Classical Heisenberg spins on the three-layer fcc(111) film, with J₁, J₁′, J₁″, J₂ and J₃′

The infinite three-layer fcc(111) film consists of the integer points (x, y, z) with x − y ≡ z mod 3 and z = 0, 2 (type A) or 1 (type B), with metric R² = x² + xy + y² + 2z². Each site has a classical unit vector S in three dimensions, and H = Σ J Sᵢ·Sⱼ, counting each pair once, with couplings labelled by symmetry class.

class | R² | example | pairs per site
1 | 3 | (0,0,0) to (1,1,0), A–A | 2
1′ | 3 | (0,0,0) to (1,0,1), A–B | 2
1″ | 3 | (1,0,1) to (0,2,1), B–B | 1
2 | 6 | (0,0,0) to (0,2,1), A–B | 2
3′ | 9 | (0,0,0) to (3,0,0), A–A, Δz = 0 | 2

Bound the ground-state energy per site, E₀, for (J₁, J₁′, J₁″, J₂, J₃′) = (12, −4, 12, 5, −2), (10, 5, 11, 4, −5), (10, 6, −10, 5, −1) and (8, 7, 8, 9, 3).

Decimal bounds are rounded outwards (lower ones down, upper ones up). Gaps come from the printed bounds.

The Luttinger–Tisza method relaxes |S| = 1 on every site to ⟨|S|²⟩ = 1 on average. The energy is then a quadratic form in Fourier modes, so E₀ ≥ min λ(k), where λ is the lowest eigenvalue of Λ = ½ Σ J e^(ik·r), summed over the separations r from one sublattice to another. Here k·r = ux + vy, and the sublattices are those of (0,0,0), (0,1,2) and (1,0,1). The nonzero upper entries are
Λ₁₁ = Λ₂₂ = J₁(cos(2u−v) + cos(u+v) + cos(u−2v)) + J₃′(cos 3u + cos(3u−3v) + cos 3v)
Λ₁₃ = (1/2)J₁′(e^(iu) + e^(−iv) + e^(i(−u+v))) + (1/2)J₂(e^(i(2u−2v)) + e^(2iv) + e^(−2iu))
Λ₂₃ = (1/2)J₁′(e^(i(u−v)) + e^(iv) + e^(−iu)) + (1/2)J₂(e^(2iu) + e^(−2iv) + e^(i(−2u+2v)))
Λ₃₃ = J₁″(cos(2u−v) + cos(u+v) + cos(u−2v))

Symmetric points of the zone, with some exact eigenvalues, are:
k₁ = (0°, 0°): 3J₁ + 3J₃′, and two more
k₂ = (120°, 0°): −3J₁″/2, (6J₃′ − 3J₁)/2 (×2)
k₃ = (120°, 60°): −J₁ − J₃′, and two more

For (12, −4, 12, 5, −2), in terms of each class's mean C = ⟨Sᵢ·Sⱼ⟩, the energy per site is E = 24C₁ − 8C₁′ + 12C₁″ + 10C₂ − 4C₃′ ≥ −58. A squared sum of the spins a, b, c, … of a cluster is never negative, and averaging it over the cluster's symmetry images constrains these means. Brackets give the classes of its pairs. Elaborate squares can do better than simple ones, but are listed only where they match the best bound from λ.
On the regular octahedron a (0,0,0), b (1,1,0), c (−1,2,0), d (1,0,1), e (−1,1,1), f (0,2,1) [ab, ac, bc in class 1; ad, ae, bd, bf, ce, cf in 1′; de, df, ef in 1″; af, be, cd in 2], ⟨|a + b + c + d + e + f|²⟩ = 6 + 6C₁ + 12C₁′ + 6C₁″ + 6C₂, so L₁ = 1 + C₁ + 2C₁′ + C₁″ + C₂ ≥ 0.
On the regular tetrahedron a (2,−1,0), b (0,0,0), c (1,1,0), d (1,0,1) [ab, ac, bc in 1; ad, bd, cd in 1′], ⟨|a + b + c − d|²⟩ = 4 + 6C₁ − 6C₁′, so L₂ = 2 + 3C₁ − 3C₁′ ≥ 0.
On the regular tetrahedron a (0,0,0), b (0,−1,1), c (1,0,1), d (−1,1,1) [ab, ac, ad in 1′; bc, bd, cd in 1″], ⟨|b + c + d − a|²⟩ = 4 − 6C₁′ + 6C₁″, so L₃ = 2 − 3C₁′ + 3C₁″ ≥ 0.
On (0,0,0), (3,0,0), (1,0,1) [ac in 1′; bc in 2; ab in 3′], L₄ = ⟨|b + c − a|²⟩ = 3 − 2C₁′ + 2C₂ − 2C₃′ ≥ 0.
On a (2,−1,0), b (0,0,0), c (3,0,0), d (1,1,0), e (1,0,1) [ab, ac, ad, bd, cd in 1; ae, be, de in 1′; ce in 2; bc in 3′], ⟨|a + 2b − c + d − e|²⟩ = 8 + 6C₁ − 8C₁′ + 2C₂ − 4C₃′, so L₅ = 4 + 3C₁ − 4C₁′ + C₂ − 2C₃′ ≥ 0. So E + 388/15 = (38/5)L₁ + (58/15)L₂ + (22/15)L₃ + (2/5)L₄ + (8/5)L₅ ≥ 0.
In floating point, λ = 29.3258, −24, −24.4722 at the symmetric points. The least found is −24.9908, at k = (92.5°, −27.5°). A grid of N steps along each reciprocal period misses at most B(2π/N)²/8, where B sums bounds on Λ's second derivatives in those phases. With B = 88, the grids N = 8, 64, 8192 (refined only where needed, in interval arithmetic) have the least λ = −24.6749, −24.9880, −24.9908, and so prove E₀ ≥ −31.5, −25.10, −24.9909, in 0.2 s. The eigenvector there would need |S|² = (0.86, 0.86, 1.28) on the sublattices.
Lyons and Kaplan fix ⟨|S|²⟩ on each type of site, so a shift of Λ’s diagonal that sums to zero costs unit spins nothing. Adding −9/17 on A and 18/17 on B lifts the least λ to −24.9123, at k = (97.2°, −22.8°). With B = 88, the grid N = 8192 has the least λ = −24.9123, and so proves E₀ ≥ −24.9124.
Coplanar spins at azimuth k·r + φ on the site at r (one φ for each sublattice), with k = (97.2°, −22.8°), φ = (0°, −120°, −60°), all at polar angle 90° (as whenever none is given), have C = (−0.44138, 0.19769, −0.44138, −0.51261, 0.57875) and E ≤ −24.9123. So −24.9124 ≤ E₀ ≤ −24.9123. Relative to the size of the upper bound, the gaps were 133% (bonds), 3.8% (squares), 0.32% (Luttinger–Tisza) and 0.00040% (Lyons–Kaplan, all from the grid and rounding).

For (10, 5, 11, 4, −5), E = 20C₁ + 10C₁′ + 11C₁″ + 8C₂ − 10C₃′ ≥ −59.
On (2,−1,0), (0,0,0), (1,1,0) [all pairs in class 1], ⟨|a + b + c|²⟩ = 3 + 6C₁, so L₆ = 1 + 2C₁ ≥ 0.
On (1,0,1), (2,1,1), (0,2,1) [all pairs in class 1″], ⟨|a + b + c|²⟩ = 3 + 6C₁″, so L₇ = 1 + 2C₁″ ≥ 0. So E + 26 = 7L₁ + L₅ + 5L₆ + 2L₇ + 8(1 − C₃′) ≥ 0.
Here λ = 2.8931, −30, −13.7879 at the symmetric points. The least found is −30, at k₂. That is weaker than the bound so far.
Adding 31/7 on A and −62/7 on B lifts the least λ to −25.5784, at k = (120°, 2.7°). With B = 114, the grid N = 8192 has the least λ = −25.5784, and so proves E₀ ≥ −25.5785.
Coplanar spins with k = (120°, 2.6°), φ = (0°, 120°, 60°) have C = (−0.498998, 0.025847, −0.498998, −0.053699, 0.993832) and E ≤ −25.5783. So −25.5785 ≤ E₀ ≤ −25.5783. The gaps were 131% (bonds), 1.6% (squares) and 0.00078% (Lyons–Kaplan, all from the grid and rounding).

For (10, 6, −10, 5, −1), E = 20C₁ + 12C₁′ − 10C₁″ + 10C₂ − 2C₃′ ≥ −54.
On the tetrahedron a (0,0,0), b (1,1,0), c (−1,2,0), d (1,0,1) [ab, ac, bc in 1; ad, bd in 1′; cd in 2], ⟨|a + b + c + d|²⟩ = 4 + 6C₁ + 4C₁′ + 2C₂, so L₈ = 2 + 3C₁ + 2C₁′ + C₂ ≥ 0.
On the tetrahedron a (0,0,0), b (1,1,0), c (1,0,1), d (0,2,1) [ab in 1; ac, bc, bd in 1′; cd in 1″; ad in 2], L₉ = ⟨|a + b − c + 2d|²⟩ = 7 + 2C₁ − 4C₁″ + 4C₂ ≥ 0. So E + 27 = 6L₈ + L₉ + 6(1 − C₁″) + 2(1 − C₃′) ≥ 0.
Here λ = −38.3341, −18, −10.9346 at the symmetric points. The least found is −38.3341, at k₁. That is weaker than the bound so far. The eigenvector at (0°, 0°) would need |S|² = (0.17, 0.17, 2.66) on the sublattices.
Adding −803/100 on A and 803/50 on B lifts the least λ to −26.0379, at k₁. With B = 224/3, the grid N = 8192 has the least λ = −26.03788, and so proves E₀ ≥ −26.0379.
Collinear spins with k = (0°, 0°), φ = (0°, 0°, 180°) have C = (1, −1, 1, −1, 1) and E = −14. Noncoplanar spins with k = (120°, 0°), φ = (0°, 0°, 180°) and polar angles (111.5°, 111.5°, 0°) have C = (−0.298515, −0.366501, 1, −0.366501, 1) and E ≤ −26.0333. So −26.0379 ≤ E₀ ≤ −26.0333. The gaps were 107% (bonds), 3.7% (squares) and 0.018% (Lyons–Kaplan).

For (8, 7, 8, 9, 3), E = 16C₁ + 14C₁′ + 8C₁″ + 18C₂ + 6C₃′ ≥ −62.
On the centred triangle a (0,0,0), b (3,0,0), c (1,1,0), d (0,3,0) [ac, bc, cd in 1; ab, ad, bd in 3′], ⟨|a + b + c + d|²⟩ = 4 + 6C₁ + 6C₃′, so L₁₀ = 2 + 3C₁ + 3C₃′ ≥ 0. So E + 70/3 = 8L₁ + (2/3)L₂ + 2L₁₀ + 10(1 + C₂) ≥ 0.
Here λ = −5.7381, −12, −23.7215 at the symmetric points. The least found is −23.7215, at k₃. That is weaker than the bound so far. The eigenvector at (−60°, 60°) would need |S|² = (0.83, 0.83, 1.34) on the sublattices.
Adding −7/3 on A and 14/3 on B lifts the least λ to −70/3, at k₃.
Collinear spins with k = (120°, 60°), φ = (0°, 120°, 60°) have C = (−1/3, 1/3, −1/3, −1, −1/3) and E = −70/3. So E₀ = −70/3. The gaps were 166% (bonds) and 0 (squares).